A ground-state mean from energy bounds: an Ising model with transverse fields on some sites on a bow tie

Each site has a spin ½ with Pauli matrices X, Y, Z, and a string is a product of these. Enclose ⟨O⟩ in any ground state, for
  (a) H = −3Z₁Z₂ − 3Z₁Z₃ − 3Z₂Z₃ − 3Z₃Z₄ − 3Z₃Z₅ − 3Z₄Z₅ − 3X₄ − 4X₅
    O = X₄ + X₅
  (b) H = −3Z₁Z₂ − 2Z₁Z₃ − 2Z₂Z₃ − 2Z₃Z₄ − 2Z₃Z₅ − 3Z₄Z₅ − X₁ − 2X₂ − 4X₅
    O = Z₁Z₂ + Z₁Z₃ + Z₂Z₃ + Z₃Z₄ + Z₃Z₅ + Z₄Z₅
  (c) H = −3Z₁Z₂ − Z₁Z₃ − Z₂Z₃ − Z₃Z₄ − Z₃Z₅ − 3Z₄Z₅ − 3X₂ − X₃
    O = X₂ + X₃

Bounds are rounded outwards (lower ones down, upper ones up). Percentages come from the rounded numbers as printed.

(a) For an upper bound, take these blocks side by side (unnormalized, with Z = 1 on ↑):
  |↓↓⟩ on sites 1 and 2, with ⟨Z₁⟩ = ⟨Z₂⟩ = −1, ⟨Z₁Z₂⟩ = 1
  |↓↑↑⟩ + 2|↓↑↓⟩ + 2|↓↓↑⟩ + 7|↓↓↓⟩ on sites 3, 4 and 5, with ⟨Z₃⟩ = −1, ⟨X₄⟩ = ⟨X₅⟩ = 16/29, ⟨Z₃Z₄⟩ = ⟨Z₃Z₅⟩ = 24/29, ⟨Z₄Z₅⟩ = 21/29
A term's mean is the product of its parts' means in the blocks. This gives ⟨H⟩ = −3 − 3·(−1)·(−1) − 3·(−1)·(−1) − 3·(24/29) − 3·(24/29) − 3·(21/29) − 3·(16/29) − 4·(16/29) = −20.

If K = H + λO has ⟨K⟩ ≥ L in every state, then in a ground state λ⟨O⟩ is at least L minus the trial energy.

For λ = 2, K = −3Z₁Z₂ − 3Z₁Z₃ − 3Z₂Z₃ − 3Z₃Z₄ − 3Z₃Z₅ − 3Z₄Z₅ − X₄ − 2X₅. On any set of mutually anticommuting strings P, Σ⟨P⟩² ≤ 1, because the operator Σ⟨P⟩P has the mean Σ⟨P⟩² and squares to that same number. These inequalities can be added with weights. The weighted sets
  1 × {Z₁Z₂}
  1 × {Z₁Z₃}
  1 × {Z₂Z₃}
  1 × {Z₃Z₄, X₄}
  1 × {Z₃Z₅, X₅}
  1 × {Z₄Z₅, X₅}
add up to ⟨Z₁Z₂⟩² + ⟨Z₁Z₃⟩² + ⟨Z₂Z₃⟩² + ⟨Z₃Z₄⟩² + ⟨Z₃Z₅⟩² + ⟨Z₄Z₅⟩² + ⟨X₄⟩² + 2⟨X₅⟩² ≤ 6. By Cauchy–Schwarz, with each squared coupling divided by its coefficient in that sum,
  ⟨K⟩² ≤ 6·(9 + 9 + 9 + 9 + 9 + 9 + 1 + 4/2) = 342,
so ⟨O⟩ ≥ (−√342 + 20)/2 ≥ 0.753.

For λ = −3, K = −3Z₁Z₂ − 3Z₁Z₃ − 3Z₂Z₃ − 3Z₃Z₄ − 3Z₃Z₅ − 3Z₄Z₅ − 6X₄ − 7X₅. The weighted sets
  3 × {Z₁Z₂}
  3 × {Z₁Z₃}
  3 × {Z₂Z₃}
  5 × {Z₃Z₄, X₄}
  5 × {Z₃Z₅, X₅}
  2 × {Z₄Z₅, X₄}
  3 × {Z₄Z₅, X₅}
add up to 3⟨Z₁Z₂⟩² + 3⟨Z₁Z₃⟩² + 3⟨Z₂Z₃⟩² + 5⟨Z₃Z₄⟩² + 5⟨Z₃Z₅⟩² + 5⟨Z₄Z₅⟩² + 7⟨X₄⟩² + 8⟨X₅⟩² ≤ 24. By Cauchy–Schwarz,
  ⟨K⟩² ≤ 24·(9/3 + 9/3 + 9/3 + 9/5 + 9/5 + 9/5 + 36/7 + 49/8) = 21561/35,
so ⟨O⟩ ≤ (√(21561/35) − 20)/3 ≤ 1.607.

Hence 0.753 ≤ ⟨O⟩ ≤ 1.607, which is 21% of [−2, 2]. Numerically (uncertified) ⟨O⟩ ≈ 1.096.

(b) For an upper bound, take these blocks side by side:
  |↑↓⟩ + |↓↑⟩ + 7|↓↓⟩ on sites 1 and 2, with ⟨X₁⟩ = ⟨X₂⟩ = 14/51, ⟨Z₁⟩ = ⟨Z₂⟩ = −49/51, ⟨Z₁Z₂⟩ = 47/51
  |↓↓↑⟩ + 3|↓↓↓⟩ on sites 3, 4 and 5, with ⟨Z₃⟩ = −1, ⟨X₅⟩ = 3/5, ⟨Z₃Z₄⟩ = 1, ⟨Z₃Z₅⟩ = ⟨Z₄Z₅⟩ = 4/5
This gives ⟨H⟩ = −3·(47/51) − 2·(−49/51)·(−1) − 2·(−49/51)·(−1) − 2 − 2·(4/5) − 3·(4/5) − 14/51 − 2·(14/51) − 4·(3/5) = −4037/255 ≤ −15.8313.

For λ = 1, K = −2Z₁Z₂ − Z₁Z₃ − Z₂Z₃ − Z₃Z₄ − Z₃Z₅ − 2Z₄Z₅ − X₁ − 2X₂ − 4X₅. The weighted sets
  1 × {Z₁Z₂, X₁}
  6 × {Z₁Z₂, X₂}
  4 × {Z₁Z₃, X₁}
  4 × {Z₂Z₃, X₂}
  3 × {Z₃Z₄}
  5 × {Z₃Z₅, X₅}
  10 × {Z₄Z₅, X₅}
add up to 7⟨Z₁Z₂⟩² + 4⟨Z₁Z₃⟩² + 4⟨Z₂Z₃⟩² + 3⟨Z₃Z₄⟩² + 5⟨Z₃Z₅⟩² + 10⟨Z₄Z₅⟩² + 5⟨X₁⟩² + 10⟨X₂⟩² + 15⟨X₅⟩² ≤ 33. By Cauchy–Schwarz,
  ⟨K⟩² ≤ 33·(4/7 + 1/4 + 1/4 + 1/3 + 1/5 + 4/10 + 1/5 + 4/10 + 16/15) = 8481/70,
so ⟨O⟩ ≥ (−√(8481/70) + 15.8313) ≥ 4.824.

For λ = −3/2, K = −(9/2)Z₁Z₂ − (7/2)Z₁Z₃ − (7/2)Z₂Z₃ − (7/2)Z₃Z₄ − (7/2)Z₃Z₅ − (9/2)Z₄Z₅ − X₁ − 2X₂ − 4X₅. The weighted sets
  5 × {Z₁Z₂, X₂}
  4 × {Z₁Z₃, X₁}
  4 × {Z₂Z₃, X₂}
  4 × {Z₃Z₄}
  4 × {Z₃Z₅, X₅}
  6 × {Z₄Z₅, X₅}
add up to 5⟨Z₁Z₂⟩² + 4⟨Z₁Z₃⟩² + 4⟨Z₂Z₃⟩² + 4⟨Z₃Z₄⟩² + 4⟨Z₃Z₅⟩² + 6⟨Z₄Z₅⟩² + 4⟨X₁⟩² + 9⟨X₂⟩² + 10⟨X₅⟩² ≤ 27. By Cauchy–Schwarz,
  ⟨K⟩² ≤ 27·((81/4)/5 + (49/4)/4 + (49/4)/4 + (49/4)/4 + (49/4)/4 + (81/4)/6 + 1/4 + 4/9 + 16/10) = 23727/40,
so ⟨O⟩ ≤ (√(23727/40) − 15.8313)/(3/2) ≤ 5.683.

Hence 4.824 ≤ ⟨O⟩ ≤ 5.683, which is 7.2% of [−6, 6]. Numerically ⟨O⟩ ≈ 5.367.

(c) For an upper bound, take these blocks side by side:
  |↓↑⟩ + 3|↓↓⟩ on sites 1 and 2, with ⟨Z₁⟩ = −1, ⟨X₂⟩ = 3/5, ⟨Z₂⟩ = −4/5, ⟨Z₁Z₂⟩ = 4/5
  |↑↓↓⟩ + 7|↓↓↓⟩ on sites 3, 4 and 5, with ⟨X₃⟩ = 7/25, ⟨Z₃⟩ = −24/25, ⟨Z₃Z₄⟩ = ⟨Z₃Z₅⟩ = 24/25, ⟨Z₄Z₅⟩ = 1
This gives ⟨H⟩ = −3·(4/5) − (−1)·(−24/25) − (−4/5)·(−24/25) − 24/25 − 24/25 − 3 − 3·(3/5) − 7/25 = −11.128.

For λ = 1/2, K = −3Z₁Z₂ − Z₁Z₃ − Z₂Z₃ − Z₃Z₄ − Z₃Z₅ − 3Z₄Z₅ − (5/2)X₂ − (1/2)X₃. The weighted sets
  7 × {Z₁Z₂, X₂}
  2 × {Z₁Z₃, X₃}
  2 × {Z₂Z₃, X₂}
  2 × {Z₃Z₄, X₃}
  2 × {Z₃Z₅, X₃}
  6 × {Z₄Z₅}
add up to 7⟨Z₁Z₂⟩² + 2⟨Z₁Z₃⟩² + 2⟨Z₂Z₃⟩² + 2⟨Z₃Z₄⟩² + 2⟨Z₃Z₅⟩² + 6⟨Z₄Z₅⟩² + 9⟨X₂⟩² + 6⟨X₃⟩² ≤ 21. By Cauchy–Schwarz,
  ⟨K⟩² ≤ 21·(9/7 + 1/2 + 1/2 + 1/2 + 1/2 + 9/6 + (25/4)/9 + (1/4)/6) = 2783/24,
so ⟨O⟩ ≥ (−√(2783/24) + 11.128)/(1/2) ≥ 0.719.

For λ = −1/2, K = −3Z₁Z₂ − Z₁Z₃ − Z₂Z₃ − Z₃Z₄ − Z₃Z₅ − 3Z₄Z₅ − (7/2)X₂ − (3/2)X₃. The weighted sets
  7 × {Z₁Z₂, X₂}
  2 × {Z₁Z₃, X₃}
  2 × {Z₂Z₃, X₂}
  2 × {Z₃Z₄, X₃}
  2 × {Z₃Z₅, X₃}
  5 × {Z₄Z₅}
add up to 7⟨Z₁Z₂⟩² + 2⟨Z₁Z₃⟩² + 2⟨Z₂Z₃⟩² + 2⟨Z₃Z₄⟩² + 2⟨Z₃Z₅⟩² + 5⟨Z₄Z₅⟩² + 9⟨X₂⟩² + 6⟨X₃⟩² ≤ 20. By Cauchy–Schwarz,
  ⟨K⟩² ≤ 20·(9/7 + 1/2 + 1/2 + 1/2 + 1/2 + 9/5 + (49/4)/9 + (9/4)/6) = 17191/126,
so ⟨O⟩ ≤ (√(17191/126) − 11.128)/(1/2) ≤ 1.106.

Hence 0.719 ≤ ⟨O⟩ ≤ 1.106, which is 9.7% of [−2, 2]. Numerically ⟨O⟩ ≈ 0.861.